Barta and Temple with polynomials for a quadratic-plus-quartic potential in a disc

(a) A particle in the unit disc, with ψ = 0 on the boundary, has H = −∇² + V with V = 20r² + 8r⁴ (ħ²/2m = 1). E₀ is its lowest energy. Enclose E₀.
(b) As in (a), with V = 30r² + 8r⁴.

Bounds are rounded outwards (lower ones down, upper ones up), the second level without V is rounded down, and energy variances are rounded up. Gaps and percentages come from the rounded numbers as printed.

(a) The ground state has no node, so work among radial states. Here ∇²ψ = ψ″ + ψ′/r, with weight r.

If ψ > 0 inside, Barta's inequality gives E₀ ≥ inf U, where U = Hψ/ψ.

For ψ = (1 − r²)(1 − 11r²/8 + 7r⁴/8) = 1 − 19r²/8 + 9r⁴/4 − 7r⁶/8, Hψ = 19/2 − 16r² − 8r⁴ + 26r⁶ + r⁸/2 − 7r¹⁰, and
  (1 − r)(1 + r)(8 − 11r² + 7r⁴)(U − 19/2) = 105r²/2 − 235r⁴ + 549r⁶/2 + 4r⁸ − 56r¹⁰ = r²(r² − 1/2)²[(1 − r²)(108 + 56r²) + 222/5] + (841/10)r²(r² − 12/29)² ≥ 0
so E₀ ≥ 19/2 = 9.5.

Without V the second level of this sector is j² > 30, with j the second zero of the Bessel function of order 0. As
  V = 20r² + 8r⁴ ≥ 0
H's second level is E₁ ≥ 30 = ρ. If E₁ ≥ ρ, then (H − E₀)(H − ρ) ≥ 0, so a state of mean energy η < ρ and variance σ² gives Temple's bounds η − σ²/(ρ − η) ≤ E₀ ≤ η.

For ψ = 1 − 7r²/3 + 2r⁴ − 2r⁶/3, (H − 10)ψ = −2/3 + 34r²/3 − 104r⁴/3 + 28r⁶ + 8r⁸/3 − 16r¹⁰/3. Averaging over the normalized measure, ⟨rⁿ⟩ = 2/(n + 2). Then
  ‖ψ‖² = ⟨1 − 14r²/3 + 85r⁴/9 − 32r⁶/3 + 64r⁸/9 − 8r¹⁰/3 + 4r¹²/9⟩ = 1 − 7/3 + 85/27 − 8/3 + 64/45 − 4/9 + 4/63 = 179/945
  (ψ, (H − 10)ψ) = ⟨−2/3 + 116r²/9 − 562r⁴/9 + 132r⁶ − 1256r⁸/9 + 608r¹⁰/9 − 8r¹²/9 − 112r¹⁴/9 + 32r¹⁶/9⟩ = −2/3 + 58/9 − 562/27 + 33 − 1256/45 + 304/27 − 8/63 − 14/9 + 32/81 = 67/2835
  ‖(H − 10)ψ‖² = ⟨4/9 − 136r²/9 + 524r⁴/3 − 7408r⁶/9 + 16496r⁸/9 − 16864r¹⁰/9 + 4304r¹²/9 + 4672r¹⁴/9 − 2624r¹⁶/9 − 256r¹⁸/9 + 256r²⁰/9⟩ = 4/9 − 68/9 + 524/9 − 1852/9 + 16496/45 − 8432/27 + 4304/63 + 584/9 − 2624/81 − 128/45 + 256/99 = 5224/31185
so η = 10 + (67/2835)/(179/945) = 5437/537 and σ² = (5224/31185)/(179/945) − (67/537)² < 0.869. Thus E₀ ≥ 5437/537 − 0.869/(30 − 5437/537) > 10.081.

So 10.081 ≤ E₀ ≤ 10.125, a gap of 0.69% of the kinetic energy (6.35). Numerically (uncertified) E₀ ≈ 10.1198. On the same scale the lower bounds 9.500 and 10.081 miss it by 9.8% and 0.61%, and the upper by 0.082%.

(b) For ψ = (1 − r²)(1 − 13r²/8 + 9r⁴/8) = 1 − 21r²/8 + 11r⁴/4 − 9r⁶/8, Hψ = 21/2 − 14r² − 121r⁴/4 + 123r⁶/2 − 47r⁸/4 − 9r¹⁰, and
  (1 − r)(1 + r)(8 − 13r² + 9r⁴)(U − 21/2) = 217r²/2 − 473r⁴ + 1173r⁶/2 − 94r⁸ − 72r¹⁰ = r²(r² − 1/2)²[(1 − r²)(238 + 72r²) + 385/2] + 8r²(r² − 1/16)² + 27r²/32 ≥ 0
so E₀ ≥ 21/2 = 10.5.

As
  V = 30r² + 8r⁴ ≥ 0
H's second level is E₁ ≥ 30 = ρ.

For ψ = 1 − 5r²/2 + 9r⁴/4 − 3r⁶/4, (H − 12)ψ = −2 + 24r² − 67r⁴ + 113r⁶/2 − 9r⁸/2 − 6r¹⁰. Averaging over the normalized measure, ⟨rⁿ⟩ = 2/(n + 2). Then
  ‖ψ‖² = ⟨1 − 5r² + 43r⁴/4 − 51r⁶/4 + 141r⁸/16 − 27r¹⁰/8 + 9r¹²/16⟩ = 1 − 5/2 + 43/12 − 51/16 + 141/80 − 9/16 + 9/112 = 37/210
  (ψ, (H − 12)ψ) = ⟨−2 + 29r² − 263r⁴/2 + 559r⁶/2 − 629r⁸/2 + 1461r¹⁰/8 − 75r¹²/2 − 81r¹⁴/8 + 9r¹⁶/2⟩ = −2 + 29/2 − 263/6 + 559/8 − 629/10 + 487/16 − 75/14 − 81/64 + 1/2 = −293/6720
  ‖(H − 12)ψ‖² = ⟨4 − 96r² + 844r⁴ − 3442r⁶ + 7219r⁸ − 7763r¹⁰ + 14029r¹²/4 + 591r¹⁴/2 − 2631r¹⁶/4 + 54r¹⁸ + 36r²⁰⟩ = 4 − 48 + 844/3 − 1721/2 + 7219/5 − 7763/6 + 14029/28 + 591/16 − 877/12 + 27/5 + 36/11 = 6701/18480
so η = 12 + (−293/6720)/(37/210) = 13915/1184 and σ² = (6701/18480)/(37/210) − (293/1184)² < 2. Thus E₀ ≥ 13915/1184 − 2/(30 − 13915/1184) > 11.642.

So 11.642 ≤ E₀ ≤ 11.753, a gap of 1.6% of the kinetic energy (6.77). Numerically (uncertified) E₀ ≈ 11.7257. On the same scale the lower bounds 10.500 and 11.642 miss it by 18% and 1.2%, and the upper by 0.40%.